Temple's bound by hand for the lowest Pᵉ level of charges −3, −1, +12 with masses 5, 1, ∞

Particles 1, 2 and 3 have charges −3, −1, +12 and masses 5, 1, ∞, and move in continuous space. With ħ = 1,
H = p₁²/10 + p₂²/2 − 36/r₁ − 12/r₂ + 3/r₁₂,
where r₁ and r₂ are measured from particle 3.
The Pᵉ sector has L = 1 and even parity. It has no s orbitals, so its continuum starts at E∞ = −810, the 2p energy of the pair (1, 3). Enclose its lowest level E₁ with a single exponential, relative to the binding energy B = E∞ − E₁.

Bounds are rounded outwards (lower ones down, upper ones up). Gaps and the final percentages come from the printed numbers.

The next level. Removing the positive term 3/r₁₂ lowers the first levels to −828 (2p2p), −818 (2p3p) and −814.5 (2p4p). On 2p2p and 2p3p, r₁₂ has the matrix D ≈ [0.41777, −0.14718; −0.14718, 1.0422], and by Cauchy–Schwarz 1/r₁₂ is at least the operator that is D⁻¹ on them and 0 elsewhere (Bazley's projection). Adding 3D⁻¹ to their energies gives [−820.443, 1.067; 1.067, −814.971], with eigenvalues −820.644 and −814.770. 2p4p and the higher states stay put, so, rounding down, E₂ ≥ −814.77. With no level in between, (H − E₁)(H + 814.77) ≥ 0, which is Temple's E₁ ≥ ⟨H⟩ − σ²/(−814.77 − ⟨H⟩) for a state with ⟨H⟩ < −814.77 and variance σ².

An uncorrelated function. Take φ = A exp(−90r₁ − 4.4r₂), with wⱼ = xⱼ + iyⱼ, A = w₁z₂ − z₁w₂ and θᵢ the angle at particle i:
Hφ/φ = −819.68 − 3.2/r₂ + 3/r₁₂.
Here ⟨1/r₂⟩ = 2.2 and ⟨1/r₁₂⟩ ≈ 2.194806, so ⟨H⟩ ≈ −819.680000 − 7.040000 + 6.584418 = −820.135582, which rounds up to −820.1355. Also ⟨1/r₁₂²⟩ ≈ 6.408835, ⟨1/r₂²⟩ = 484/75 and ⟨1/(r₂r₁₂)⟩ ≈ 6.413048. The covariances of 1/r₂ and 1/r₁₂ are
[1.61333, 1.58447; 1.58447, 1.59166].
Weighted by the coefficients in Hφ/φ, the diagonal gives 16.5205 + 14.3249 and the cross terms −30.4218, so σ² ≈ 0.424. Subtracting 0.424/5.3655 gives −820.2146 ≤ E₁ ≤ −820.1355.

A correlated function. Take φ = A exp(−90r₁ − 4.6r₂ + 0.05r₁₂):
Hφ/φ = −820.5815 − 2.8/r₂ + 2.88/r₁₂ + 0.9 cos θ₁ + 0.23 cos θ₂.
Here ⟨1/r₂⟩ ≈ 2.275063, ⟨1/r₁₂⟩ ≈ 2.269197, ⟨cos θ₁⟩ ≈ 0.05098216 and ⟨cos θ₂⟩ ≈ 0.9974771, so ⟨H⟩ ≈ −820.581500 − 6.370176 + 6.535287 + 0.045884 + 0.229420 = −820.141085, which rounds up to −820.14108. The covariances of 1/r₂, 1/r₁₂, cos θ₁ and cos θ₂ are
[1.725, 1.692, 0.03761, −0.005346; 1.692, 1.700, −2.696e-4, −0.005275; 0.03761, −2.696e-4, 0.1996, −1.172e-4; −0.005346, −0.005275, −1.172e-4, 4.770e-5].
Weighted by the coefficients in Hφ/φ, the diagonal gives 13.524 + 14.100 + 0.162 + 0.000003 and the cross terms −27.480, so σ² ≈ 0.306. Subtracting 0.306/5.37108 gives −820.1981 ≤ E₁ ≤ −820.14108.

For scale, a separate calculation with 111 Hylleraas terms gives −820.1421693 ≤ E₁ ≤ −820.1421652, whose upper end gives B ≈ 10.1. These are several choices of exp(−αr₁ − βr₂ + γr₁₂), some tuned on a coarse grid:
choice | α, β, γ | E₁ ≤ | σ² | E₁ ≥ | gap/B
hydrogenic | 90, 6, 0 | −819.0391 | 26.35 | −825.22 | 0.61
tuned for ⟨H⟩ at γ = 0 | 90, 4.6, 0 | −820.13778 | 0.413 | −820.2148 | 0.0076
tuned for Temple at γ = 0 | 90, 4.4, 0 | −820.1355 | 0.424 | −820.2146 | 0.0078
tuned for ⟨H⟩ | 90, 4.6, 0.1 | −820.14137 | 0.582 | −820.2498 | 0.011
tuned for Temple | 90, 4.6, 0.05 | −820.14108 | 0.306 | −820.1981 | 0.0056
exact cusps | 90, 6, 1.25 | −819.9622 | 100.8 | −839.4 | 1.9

One more term, ψ = (1 + t f) A exp(−90r₁ − 4.6r₂ + 0.05r₁₂), with t chosen for the lower bound:
f | t | E₁ ≤ | σ² | E₁ ≥ | gap/B
r₁₂ | −0.013 | −820.14051 | 0.2964 | −820.1958 | 0.0055
r₁₂² | −0.022 | −820.1397 | 0.267 | −820.1895 | 0.0049
r₁r₂ cos θ₃ | 0.047 | −820.1411 | 0.2525 | −820.1882 | 0.0047
r₂² | 0.11 | −820.1378 | 0.3094 | −820.1955 | 0.0057
(r₁₂ − r₂) | −0.016 | −820.1411 | 0.288 | −820.1948 | 0.0053
The table leaves out f = (r₁ − r₂)², r₁r₂, r₁ and r₂, each of which removes under 3% of the lower bound's error. For f = r₁r₂ cos θ₃, in Lehmann's form, E₁ ≥ −814.77 + ‖(H + 814.77)ψ‖²/⟨ψ|H + 814.77|ψ⟩ ≈ −814.77 − (29.1543 − 2.22758t + 23.5818t²)/(5.37108 + 0.00295777t − 0.0363255t²), which at t = 0.047 is at least −820.1882.

Measured from −820.1421652, that function's upper bound is 0.011% of B higher and its lower bound 0.46% lower, against 78% without repulsion. Bazley's small matrix itself gives E₁ ≥ −820.65, which is 5.0% lower.